30 free fermions in a floor plan of ten rectangles

· A · · ·
· B · C ·
· D E F G
H I · · ·
· J · · ·

The lettered columns are 1, 2, 2, 1 and 1 wide, and the rows, from the top, 1, 1, 2, 1 and 2 high. Spinless fermions fill the lowest 30 levels λₙ of the continuum −∇² in their union, which has hard walls. Bound each level and the total energy. Which level is sin πx sin πy?

Bounds are rounded outwards (lower ones down, upper ones up). Gaps and percentages come from the printed bounds.

With area 24, the Li–Yau bound on the sum is 2π×30²/24 ≥ 235.6. Cutting the region into rectangles, and freeing each side that isn't entirely wall, lowers every level. A rectangle's levels are π² times the sum of (half-waves/length)² along x and y:

piece | size | hard on | levels/π²
AB | 2×2 | left, right, top | (1/2)² + (1/4)² = 5/16; (1/2)² + (3/4)² = 13/16; 1 + (1/4)² = 17/16; 1 + (3/4)² = 25/16; too high: (1/2)² + (5/4)² = 29/16
C | 1×1 | left, right, top | 1 + (1/2)² = 5/4; too high: 1 + (3/2)² = 13/4
D | 2×2 | left | (1/4)² + 0 = 1/16; (1/4)² + (1/2)² = 5/16; (3/4)² + 0 = 9/16; (3/4)² + (1/2)² = 13/16; (1/4)² + 1 = 17/16; (3/4)² + 1 = 25/16; (5/4)² + 0 = 25/16; too high: (5/4)² + (1/2)² = 29/16
E | 2×2 | bottom, top | 0 + (1/2)² = 1/4; (1/2)² + (1/2)² = 1/2; 0 + 1 = 1; (1/2)² + 1 = 5/4; 1 + (1/2)² = 5/4; too high: 1 + 1 = 2
FG | 2×2 | right, bottom | (1/4)² + (1/4)² = 1/8; (1/4)² + (3/4)² = 5/8; (3/4)² + (1/4)² = 5/8; (3/4)² + (3/4)² = 9/8; too high: (1/4)² + (5/4)² = 13/8
H | 1×1 | left, bottom, top | (1/2)² + 1 = 5/4; too high: (3/2)² + 1 = 13/4
I | 2×1 | right | (1/4)² + 0 = 1/16; (3/4)² + 0 = 9/16; (1/4)² + 1 = 17/16; (3/4)² + 1 = 25/16; (5/4)² + 0 = 25/16; too high: (5/4)² + 1 = 41/16
J | 2×2 | left, right, bottom | (1/2)² + (1/4)² = 5/16; (1/2)² + (3/4)² = 13/16; 1 + (1/4)² = 17/16; 1 + (3/4)² = 25/16; too high: (1/2)² + (5/4)² = 29/16

Hard partitions raise every level:

piece | size | levels/π²
ABDIJ | 2×7 | (1/2)² + (1/7)² = 53/196; (1/2)² + (2/7)² = 65/196; (1/2)² + (3/7)² = 85/196; (1/2)² + (4/7)² = 113/196; (1/2)² + (5/7)² = 149/196; (1/2)² + (6/7)² = 193/196; 1 + (1/7)² = 50/49; 1 + (2/7)² = 53/49; 1 + (3/7)² = 58/49; (1/2)² + 1 = 5/4; 1 + (4/7)² = 65/49; 1 + (5/7)² = 74/49; (1/2)² + (8/7)² = 305/196; 1 + (6/7)² = 85/49; (1/2)² + (9/7)² = 373/196; 1 + 1 = 2; (3/2)² + (1/7)² = 445/196; (1/2)² + (10/7)² = 449/196; 1 + (8/7)² = 113/49; too high: (3/2)² + (2/7)² = 457/196
C, H | 1×1 | 1 + 1 = 2; too high: 1 + 2² = 5
EFG | 4×2 | (1/4)² + (1/2)² = 5/16; (1/2)² + (1/2)² = 1/2; (3/4)² + (1/2)² = 13/16; (1/4)² + 1 = 17/16; (1/2)² + 1 = 5/4; 1 + (1/2)² = 5/4; (3/4)² + 1 = 25/16; (5/4)² + (1/2)² = 29/16; 1 + 1 = 2; too high: (1/4)² + (3/2)² = 37/16

Crouzeix–Raviart levels μₙ on triangles of diameter at most h give 1/λₙ ≤ 1/μₙ + (0.1893h)² (Liu). This proves λ₃₄ ≥ 22.8, which lets the Lehmann–Goerisch method turn 33 piecewise polynomial Ritz functions into lower bounds. Level by level, there are four lower bounds and two upper ones:

n | ≥ cut | ≥ enclosing 7×7 box | ≥ Liu | ≥ Lehmann | ≤ Ritz | ≤ partitioned
1 | 0.61 | 0.40 | 1.95 | 1.9671 | 1.9672 | 2.67
2 | 0.61 | 1.00 | 2.80 | 2.8218 | 2.8219 | 3.09
3 | 1.23 | 1.00 | 3.05 | 3.0703 | 3.0704 | 3.28
4 | 2.46 | 1.61 | 3.84 | 3.8697 | 3.8698 | 4.29
5 | 3.08 | 2.01 | 4.42 | 4.4505 | 4.4506 | 4.94
6 | 3.08 | 2.01 | 5.34 | 5.3787 | 5.3788 | 5.70
7 | 3.08 | 2.61 | 6.43 | 6.4870 | 6.4871 | 7.51
8 | 4.93 | 2.61 | 7.14 | 7.2090 | 7.2091 | 8.02
9 | 5.55 | 3.42 | 8.42 | 8.5183 | 8.5184 | 9.72
10 | 5.55 | 3.42 | 8.84 | 8.9752 | 8.9753 | 10.08
11 | 6.16 | 3.62 | 9.24 | 9.3671 | 9.3673 | 10.49
12 | 6.16 | 4.02 | 9.54 | 9.6435 | 9.6436 | 10.68
13 | 8.01 | 4.02 | 10.26 | 10.3861 | 10.3862 | 11.69
14 | 8.01 | 5.03 | 11.24 | 11.3567 | 11.3569 | 12.34
15 | 8.01 | 5.03 | 11.53 | 11.6550 | 11.6551 | 12.34
16 | 9.86 | 5.23 | 12.01 | 12.1581 | 12.1582 | 12.34
17 | 10.48 | 5.23 | 12.28 | 12.4420 | 12.4421 | 13.10
18 | 10.48 | 5.84 | 12.86 | 13.0431 | 13.0433 | 14.91
19 | 10.48 | 5.84 | 14.28 | 14.4811 | 14.4813 | 15.36
20 | 10.48 | 6.44 | 14.88 | 15.1049 | 15.1050 | 15.43
21 | 11.10 | 6.84 | 14.97 | 15.1803 | 15.1806 | 17.13
22 | 12.33 | 6.84 | 15.18 | 15.4039 | 15.4041 | 17.89
23 | 12.33 | 7.45 | 15.32 | 15.5607 | 15.5609 | 18.79
24 | 12.33 | 7.45 | 16.61 | 16.9134 | 16.9137 | 19.74
25 | 12.33 | 8.05 | 17.40 | 17.7083 | 17.7087 | 19.74
26 | 15.42 | 8.05 | 18.45 | 18.7583 | 18.7593 | 19.74
27 | 15.42 | 8.25 | 19.19 | 19.5187 | 19.5205 | 19.74
28 | 15.42 | 8.25 | 19.35 | 19.7391 | 19.7393 | 22.41
29 | 15.42 | 9.06 | 20.82 | 21.2757 | 21.2787 | 22.61
30 | 15.42 | 9.06 | 21.08 | 21.5341 | 21.5381 | 22.77

Below, bracketing sums the cut and partitioned columns, and the finer Liu row and the last row sum theirs. The other rows are separate runs. Rows with a polynomial degree use Lehmann–Goerisch and Ritz, on meshes that are plain or graded towards the re-entrant corners. Liu's totals are compared with the last upper bound.

method | size | total ≥ | total ≤ | gap/upper | time
bracketing | 8 and 4 pieces | 255 | 389 | 34% | –
Liu, h = 0.50 | 726 edges | 290.2 | – | 18% | 0.1 s
Liu, h = 0.13 | 11976 edges | 348.7 | – | 1.5% | 3.1 s
degree 2 | 223 functions | no bound, as Ritz value 33 is 25.92 | 376.7 | – | 20 ms
degree 3 | 523 functions | no bound, as Ritz value 33 is 22.91 | 355.7 | – | 30 ms
degree 3, graded | 1189 functions | no bound, as Ritz value 33 is 22.83 | 354.9 | – | 60 ms
degree 5, graded | 5281 functions | 353.977 | 353.992 | 0.0042% | 0.7 s

The function sin πx sin πy vanishes on every grid line, so 2π² = 19.739… is an exact level. Only the enclosure of λ₂₈ contains it, so it is that level, and simple. It has 24 nodal domains, where Courant's theorem allows 28.